Temple–Kato bounds from the top down for a linear rotor in an axial field

(a) A linear rotor has H = L² + V with V = −(1/4) cos θ + (1/4) cos²θ + (1/4) cos³θ, in units of its rotational constant. E₀ < E₁ < … are its levels among functions of θ alone. Starting from a crude lower bound on E₂, enclose E₁ and then E₀.
(b) As in (a), with V = −(1/4) cos θ + (1/4) cos²θ + cos³θ.
(c) As in (a), with V = −(1/4) cos θ + (1/4) cos²θ + 2 cos³θ.

Bounds are rounded outwards (lower ones down, upper ones up), and energy variances are rounded up. Gaps and percentages come from the rounded numbers as printed.

(a) Here ∇²ψ = ψ″ + ψ′ cot θ, with weight sin θ. With c = cos θ ∈ [−1, 1], V = c³/4 + c²/4 − c/4.

Without V, level n is n(n + 1). Since
  V + 1/8 = c³/4 + c²/4 − c/4 + 1/8 = (c − 1/3)²(c/4 + 5/12) + 17/216 ≥ 0
min–max gives E₂ ≥ 6 − 1/8 = 47/8.

Write η for a state's mean energy and σ² for its variance. For χ = c, (H − 2)χ = c⁴/4 + c³/4 − c²/4. Averaging over the normalized measure, ⟨cⁿ⁺²⟩/⟨cⁿ⟩ = (n + 1)/(n + 3) and odd moments vanish, so ⟨c²⟩ = 1/3, ⟨c⁴⟩ = 1/5, ⟨c⁶⟩ = 1/7 and ⟨c⁸⟩ = 1/9. Then
  ‖χ‖² = ⟨c²⟩ = 1/3
  (χ, (H − 2)χ) = ⟨c⁵/4 + c⁴/4 − c³/4⟩ = 1/20
  ‖(H − 2)χ‖² = ⟨c⁸/16 + c⁷/8 − c⁶/16 − c⁵/8 + c⁴/16⟩ = 1/144 − 1/112 + 1/80 = 53/5040
so η₁ = 2 + (1/20)/(1/3) = 43/20 and σ₁² = (53/5040)/(1/3) − (3/20)² = 19/2100. As (H − E₁)(H − 47/8) ≥ 0, E₁ ≥ 43/20 − (19/2100)/(47/8 − 43/20) = 26879/12516 > 2.1475.

Now E₁ ≥ 17/8 serves in Temple's inequality for the lowest level. For ψ = 1, Hψ = c³/4 + c²/4 − c/4. With the same moments,
  (ψ, Hψ) = ⟨c³/4 + c²/4 − c/4⟩ = 1/12
  ‖Hψ‖² = ⟨c⁶/16 + c⁵/8 − c⁴/16 − c³/8 + c²/16⟩ = 1/112 − 1/80 + 1/48 = 29/1680
so η = 1/12 and σ² = 29/1680 − (1/12)² = 13/1260. Thus E₀ ≥ 1/12 − (13/1260)/(17/8 − 1/12) = 537/6860 > 0.0782.

Since E₀ ≤ 1/12, also (H − 1/12)(H − E₁) ≥ 0, and χ gives Kato's E₁ ≤ 43/20 + (19/2100)/(43/20 − 1/12) = 935/434 < 2.1544.

So 0.0782 ≤ E₀ ≤ 0.0834, a gap of 4.1% of the zero-point energy (0.127). Numerically (uncertified) E₀ ≈ 0.08068. On the same scale the lower bound misses it by 2.0%, and the upper by 2.1%. The interval 2.1475 ≤ E₁ ≤ 2.1544, around the numerical 2.15103, is 0.33% of the numerical spacing. Note that η₁ ≈ 2.15000 lies below E₁, so it is no upper bound.

(b) With c = cos θ ∈ [−1, 1], V = c³ + c²/4 − c/4.

Without V, level n is n(n + 1). Since
  V + 1/2 = c³ + c²/4 − c/4 + 1/2 = (c + 1)[(c − 3/8)² + 23/64] ≥ 0
min–max gives E₂ ≥ 6 − 1/2 = 11/2.

For χ = 1/8 + c − c²/8, (H − 2)χ = −c⁵/8 + 31c⁴/32 + 13c³/32 − 23c²/32 − c/32. Averaging over the normalized measure, ⟨cⁿ⁺²⟩/⟨cⁿ⟩ = (n + 1)/(n + 3) and odd moments vanish, so ⟨c²⟩ = 1/3, ⟨c⁴⟩ = 1/5, ⟨c⁶⟩ = 1/7, ⟨c⁸⟩ = 1/9 and ⟨c¹⁰⟩ = 1/11. Then
  ‖χ‖² = ⟨c⁴/64 − c³/4 + 31c²/32 + c/4 + 1/64⟩ = 1/320 + 31/96 + 1/64 = 41/120
  (χ, (H − 2)χ) = ⟨c⁷/64 − 63c⁶/256 + 231c⁵/256 + 79c⁴/128 − 85c³/128 − 31c²/256 − c/256⟩ = −9/256 + 79/640 − 31/768 = 23/480
  ‖(H − 2)χ‖² = ⟨c¹⁰/64 − 31c⁹/128 + 857c⁸/1024 + 495c⁷/512 − 1249c⁶/1024 − 165c⁵/256 + 503c⁴/1024 + 23c³/512 + c²/1024⟩ = 1/704 + 857/9216 − 1249/7168 + 503/5120 + 1/3072 = 2077/110880
so η₁ = 2 + (23/480)/(41/120) = 351/164 and σ₁² = (2077/110880)/(41/120) − (23/164)² < 0.0352. As (H − E₁)(H − 11/2) ≥ 0, E₁ ≥ 351/164 − 0.0352/(11/2 − 351/164) > 2.1297.

Now E₁ ≥ 17/8 serves in Temple's inequality for the lowest level. For ψ = 1 − c/4, Hψ = −c⁴/4 + 15c³/16 + 5c²/16 − 3c/4. With the same moments,
  ‖ψ‖² = ⟨c²/16 − c/2 + 1⟩ = 1/48 + 1 = 49/48
  (ψ, Hψ) = ⟨c⁵/16 − 31c⁴/64 + 55c³/64 + c²/2 − 3c/4⟩ = −31/320 + 1/6 = 67/960
  ‖Hψ‖² = ⟨c⁸/16 − 15c⁷/32 + 185c⁶/256 + 123c⁵/128 − 335c⁴/256 − 15c³/32 + 9c²/16⟩ = 1/144 + 185/1792 − 67/256 + 3/16 = 145/4032
so η = (67/960)/(49/48) = 67/980 and σ² = (145/4032)/(49/48) − (67/980)² < 0.0306. Thus E₀ ≥ 67/980 − 0.0306/(17/8 − 67/980) > 0.0534.

Since E₀ ≤ 67/980, also (H − 67/980)(H − E₁) ≥ 0, and χ gives Kato's E₁ ≤ 351/164 + 0.0352/(351/164 − 67/980) < 2.1573.

So 0.0534 ≤ E₀ ≤ 0.0684, a gap of 2.7% of the zero-point energy (0.562). Numerically (uncertified) E₀ ≈ 0.06175. On the same scale the lower bound misses it by 1.5%, and the upper by 1.2%. The interval 2.1297 ≤ E₁ ≤ 2.1573, around the numerical 2.14281, is 1.3% of the numerical spacing. Note that η₁ ≈ 2.14024 lies below E₁, so it is no upper bound.

(c) With c = cos θ ∈ [−1, 1], V = 2c³ + c²/4 − c/4.

Without V, level n is n(n + 1). Since
  V + 3/2 = 2c³ + c²/4 − c/4 + 3/2 = (c + 1)[2(c − 7/16)² + 143/128] ≥ 0
min–max gives E₂ ≥ 6 − 3/2 = 9/2.

For χ = 1/4 + c − 3c²/8, (H − 2)χ = −3c⁵/4 + 61c⁴/32 + 27c³/32 − 27c²/16 − c/16 + 1/4. Averaging over the normalized measure, ⟨cⁿ⁺²⟩/⟨cⁿ⟩ = (n + 1)/(n + 3) and odd moments vanish, so ⟨c²⟩ = 1/3, ⟨c⁴⟩ = 1/5, ⟨c⁶⟩ = 1/7, ⟨c⁸⟩ = 1/9 and ⟨c¹⁰⟩ = 1/11. Then
  ‖χ‖² = ⟨9c⁴/64 − 3c³/4 + 13c²/16 + c/2 + 1/16⟩ = 9/320 + 13/48 + 1/16 = 347/960
  (χ, (H − 2)χ) = ⟨9c⁷/32 − 375c⁶/256 + 359c⁵/256 + 125c⁴/64 − 93c³/64 − 37c²/64 + 15c/64 + 1/16⟩ = −375/1792 + 25/64 − 37/192 + 1/16 = 275/5376
  ‖(H − 2)χ‖² = ⟨9c¹⁰/16 − 183c⁹/64 + 2425c⁸/1024 + 2943c⁷/512 − 5763c⁶/1024 − 443c⁵/128 + 473c⁴/128 + 81c³/128 − 215c²/256 − c/32 + 1/16⟩ = 9/176 + 2425/9216 − 5763/7168 + 473/640 − 215/768 + 1/16 = 221/6930
so η₁ = 2 + (275/5376)/(347/960) = 20807/9716 and σ₁² = (221/6930)/(347/960) − (1375/9716)² < 0.0682. As (H − E₁)(H − 9/2) ≥ 0, E₁ ≥ 20807/9716 − 0.0682/(9/2 − 20807/9716) > 2.112.

Now E₁ ≥ 21/10 serves in Temple's inequality for the lowest level. For ψ = 1 − c/2, Hψ = −c⁴ + 15c³/8 + 3c²/8 − 5c/4. With the same moments,
  ‖ψ‖² = ⟨c²/4 − c + 1⟩ = 1/12 + 1 = 13/12
  (ψ, Hψ) = ⟨c⁵/2 − 31c⁴/16 + 27c³/16 + c² − 5c/4⟩ = −31/80 + 1/3 = −13/240
  ‖Hψ‖² = ⟨c⁸ − 15c⁷/4 + 177c⁶/64 + 125c⁵/32 − 291c⁴/64 − 15c³/16 + 25c²/16⟩ = 1/9 + 177/448 − 291/320 + 25/48 = 593/5040
so η = (−13/240)/(13/12) = −1/20 and σ² = (593/5040)/(13/12) − (1/20)² < 0.107. Thus E₀ ≥ −1/20 − 0.107/(21/10 + 1/20) = −429/4300 > −0.100.

Since E₀ ≤ −1/20, also (H + 1/20)(H − E₁) ≥ 0, and χ gives Kato's E₁ ≤ 20807/9716 + 0.0682/(20807/9716 + 1/20) < 2.173.

So −0.100 ≤ E₀ ≤ −0.050, a gap of 3.5% of the zero-point energy (1.44). Numerically (uncertified) E₀ ≈ −0.0625. On the same scale the lower bound misses it by 2.6%, and the upper by 0.87%. The interval 2.112 ≤ E₁ ≤ 2.173, around the numerical 2.1417, is 2.8% of the numerical spacing.